Order of two Bloch levels at Γ in a tetragonal lattice with space group P4bm

A particle in the infinite continuum has H = −∇² + V, with

V = 0.4 C₁ + 0.3 C₂ − 0.3 C₃ − 0.1 C₄
C₁ = cos z
C₂ = cos x cos y
C₃ = cos x cos y sin z
C₄ = sin 2x sin y − sin x sin 2y

The coordinates are the phases bᵢ·r of the cell's reciprocal basis, so ∇² = ∂x² + ∂y² + 0.75∂z², with energies in units of ħ²b₁²/2m. Reciprocal vectors G = (h, j, l) have integer entries, and |G|² = h² + j² + 0.75l².

At Bloch vector k = (0, 0, 0), sector A is even under (x, y, z) → (x + π, −y + π, z), and odd under (−x + π, y + π, z). Sector B is odd under (−x + π, y + π, z) and (−y + π, −x + π, z). Bound their lowest levels, E_A and E_B, and Δ = E_B − E_A.

Bounds are rounded outwards (lower ones down, upper ones up). Percentages, and bounds on Δ for this V, come from the printed numbers.

Term by term V ≥ −(0.4×1 + 0.3×1 + 0.3×1 + 0.1×2) = −1.2, and subdividing the cell proves V ≥ v = −0.801.

Sector A has symmetrized waves of kinetic energy 1, 1.75, 1.75, …, of which 15 are needed.

function | kinetic energy t | mean square
f₁ = sin y | 1 | 1/2
f₂ = sin y cos z | 1.75 | 1/4
f₃ = sin x cos y | 2 | 1/4
f₄ = sin x cos y cos z | 2.75 | 1/8
f₅ = sin 2x | 4 | 1/2
f₆ = sin y cos 2z | 4 | 1/4
f₇ = sin 2x cos z | 4.75 | 1/4
f₈ = cos x sin 2y | 5 | 1/4
f₉ = cos x sin 2y sin z | 5.75 | 1/8
f₁₀ = cos x sin 2y cos z | 5.75 | 1/8
f₁₁ = sin 2x cos 2y | 8 | 1/4
f₁₂ = cos x sin 2y sin 2z | 8 | 1/8
f₁₃ = sin 2x cos 2y cos z | 8.75 | 1/8
f₁₄ = sin x cos 3y | 10 | 1/4
f₁₅ = sin x cos 3y cos z | 10.75 | 1/8

C₁f₁ = f₂
C₂f₁ = (1/2) f₈
C₃f₁ = (1/2) f₉
C₄f₁ = −(1/2) f₃ + (1/2) f₅ − (1/2) f₁₁ + (1/2) f₁₄
Vf₁ = 0.4 f₂ + 0.05 f₃ − 0.05 f₅ + 0.15 f₈ − 0.15 f₉ + 0.05 f₁₁ − 0.05 f₁₄
C₁f₂ = (1/2) f₁ + (1/2) f₆
C₂f₂ = (1/2) f₁₀
C₃f₂ = (1/4) f₁₂
C₄f₂ = −(1/2) f₄ + (1/2) f₇ − (1/2) f₁₃ + (1/2) f₁₅
Vf₂ = 0.2 f₁ + 0.05 f₄ + 0.2 f₆ − 0.05 f₇ + 0.15 f₁₀ − 0.075 f₁₂ + 0.05 f₁₃ − 0.05 f₁₅

So f₁ has energy θ = 1, and squared couplings (after normalization) w₂ = 0.4²/2 = 0.08, w₃ = 0.05²/2 = 0.00125, w₅ = 0.05² = 0.0025, w₈ = 0.15²/2 = 0.01125, w₉ = 0.15²/4 = 0.005625, w₁₁ = 0.05²/2 = 0.00125 and w₁₄ = 0.05²/2 = 0.00125. Orthogonal to f₁ and f₂, H ≥ t + v ≥ 1.75 − 0.801 = 0.949. So E = 0.893 is a lower bound if the Schur complement of H − E on f₁ and f₂ is nonnegative. Each other function lowers that by at most the product of its couplings over t + v − E, which leaves 1/2 × [[a, b], [b, c]], with
a = 0.107 − 0.00125/0.306 − 0.0025/2.306 − 0.01125/3.306 − 0.005625/4.056 − 0.00125/6.306 − 0.00125/8.306 ≥ 0.0966
c = 0.4285 − 0.000625/1.056 − 0.02/2.306 − 0.00125/3.056 − 0.005625/4.056 − (9/6400)/6.306 − 0.000625/7.056 − 0.000625/9.056 ≥ 0.417
b = 0.2
As a > 0 and ac ≥ b², E_A ≥ 0.893. From above, f₁ + u f₂ has energy (1 + 0.4 u + 0.875 u²)/(1 + 0.5 u²), and u = −0.47 gives E_A ≤ 0.906.

Sector B starts at t = 1, 1.75, 1.75, …, of which eleven are needed.

function | t | mean square
g₁ = cos x + cos y | 1 | 1
g₂ = cos x cos z + cos y cos z | 1.75 | 1/2
g₃ = cos x sin z + cos y sin z | 1.75 | 1/2
g₄ = cos x cos 2z + cos y cos 2z | 4 | 1/2
g₅ = cos x sin 2z + cos y sin 2z | 4 | 1/2
g₆ = cos 2x cos y + cos x cos 2y | 5 | 1/2
g₇ = cos 2x cos y cos z + cos x cos 2y cos z | 5.75 | 1/4
g₈ = cos 2x cos y sin z + cos x cos 2y sin z | 5.75 | 1/4
g₉ = cos 2x cos y sin 2z + cos x cos 2y sin 2z | 8 | 1/4
g₁₀ = sin 3x sin y − sin x sin 3y | 10 | 1/2
g₁₁ = sin 3x sin y cos z − sin x sin 3y cos z | 10.75 | 1/4

C₁g₁ = g₂
C₂g₁ = (1/2) g₁ + (1/2) g₆
C₃g₁ = (1/2) g₃ + (1/2) g₈
C₄g₁ = (1/2) g₁₀
Vg₁ = 0.15 g₁ + 0.4 g₂ − 0.15 g₃ + 0.15 g₆ − 0.15 g₈ − 0.05 g₁₀
C₁g₂ = (1/2) g₁ + (1/2) g₄
C₂g₂ = (1/2) g₂ + (1/2) g₇
C₃g₂ = (1/4) g₅ + (1/4) g₉
C₄g₂ = (1/2) g₁₁
Vg₂ = 0.2 g₁ + 0.15 g₂ + 0.2 g₄ − 0.075 g₅ + 0.15 g₇ − 0.075 g₉ − 0.05 g₁₁

Here θ = 1 + 0.15 = 1.15, and w₂ = 0.4²/2 = 0.08, w₃ = 0.15²/2 = 0.01125, w₆ = 0.15²/2 = 0.01125, w₈ = 0.15²/4 = 0.005625 and w₁₀ = 0.05²/2 = 0.00125. Keeping g₁ and g₂, with E = 0.885 below 1.75 − 0.801:
a = 0.265 − 0.01125/0.064 − 0.01125/3.314 − 0.005625/4.064 − 0.00125/8.314 ≥ 0.0842
c = 0.5075 − 0.0228125/2.314 − 0.005625/4.064 − (9/6400)/6.314 − 0.000625/9.064 ≥ 0.4959
b = 0.2
As a > 0 and ac ≥ b², E_B ≥ 0.885. From above, g₁ + u g₂ has energy (1.15 + 0.4 u + 0.95 u²)/(1 + 0.5 u²), and u = −0.47 gives E_B ≤ 1.056.

So far −0.021 ≤ Δ ≤ 0.163, which leaves the order open. Now let P project on a sector's n functions of least kinetic energy, listed above or not. Ritz's upper bound ignores the rest. Schur's lower bound keeps the couplings to them, but lowers V to −0.801 among them. Aronszajn's lowers W = V + 0.801 ≥ 0 to WP(PWP)⁻¹PW, and also bounds the second level, which Temple's inequality needs.

sector | n | Ritz (upper) | Schur | Aronszajn | Temple | (upper − best lower)/splitting | time
A | 1 | 1.00 | 0.68 | 0.73 | no bound | 191% | 4 ms
A | 3 | 0.906 | 0.893 | 0.893 | 0.815 | 9.2% | 4 ms
A | 9 | 0.9019 | 0.8967 | 0.8967 | 0.8780 | 3.7% | 5 ms
A | 21 | 0.89785 | 0.89745 | 0.89745 | 0.89440 | 0.28% | 6 ms
A | 49 | 0.8974855 | 0.8974839 | 0.8974839 | 0.8974632 | 0.0011% | 11 ms
B | 1 | 1.15 | 0.72 | 0.79 | no bound | 255% | 4 ms
B | 3 | 1.0435 | 1.0371 | 1.0372 | 1.0196 | 4.5% | 4 ms
B | 8 | 1.03879 | 1.03855 | 1.03855 | 1.03664 | 0.17% | 4 ms
B | 18 | 1.0385724 | 1.0385708 | 1.0385708 | 1.0385515 | 0.0011% | 5 ms

Hence 0.1410853 ≤ Δ ≤ 0.1410885, and A is lower. Among all the levels at this k (uncertified), E_A is shared by bands 5 and 6 and E_B is band 7.

First-order perturbation theory gives Δ = 0.15. Second order gives 1 − 0.08/0.75 − 0.00125/1 − 0.0025/3 − 0.01125/4 − 0.005625/4.75 − 0.00125/7 − 0.00125/9 ≈ 0.8869 for A, which is provably too low, by about 7.5% of |Δ|. For B it gives 1.15 − 0.09125/0.75 − 0.01125/4 − 0.005625/4.75 − 0.00125/9 ≈ 1.0242, which is provably too low, by about 10% of |Δ|.

With λV in place of V, the two unrounded second-order sums predict Δ ≈ 0.15 λ − 0.01274 λ².

λ | predicted | certified Δ
−1 | −0.163 | [−0.161, −0.160]
0.25 | 0.0367 | [0.0367, 0.0368]
0.5 | 0.0718 | [0.0721, 0.0722]
1 | 0.137 | [0.141, 0.142]
2 | 0.249 | [0.280, 0.281]
4 | 0.396 | [0.585, 0.586]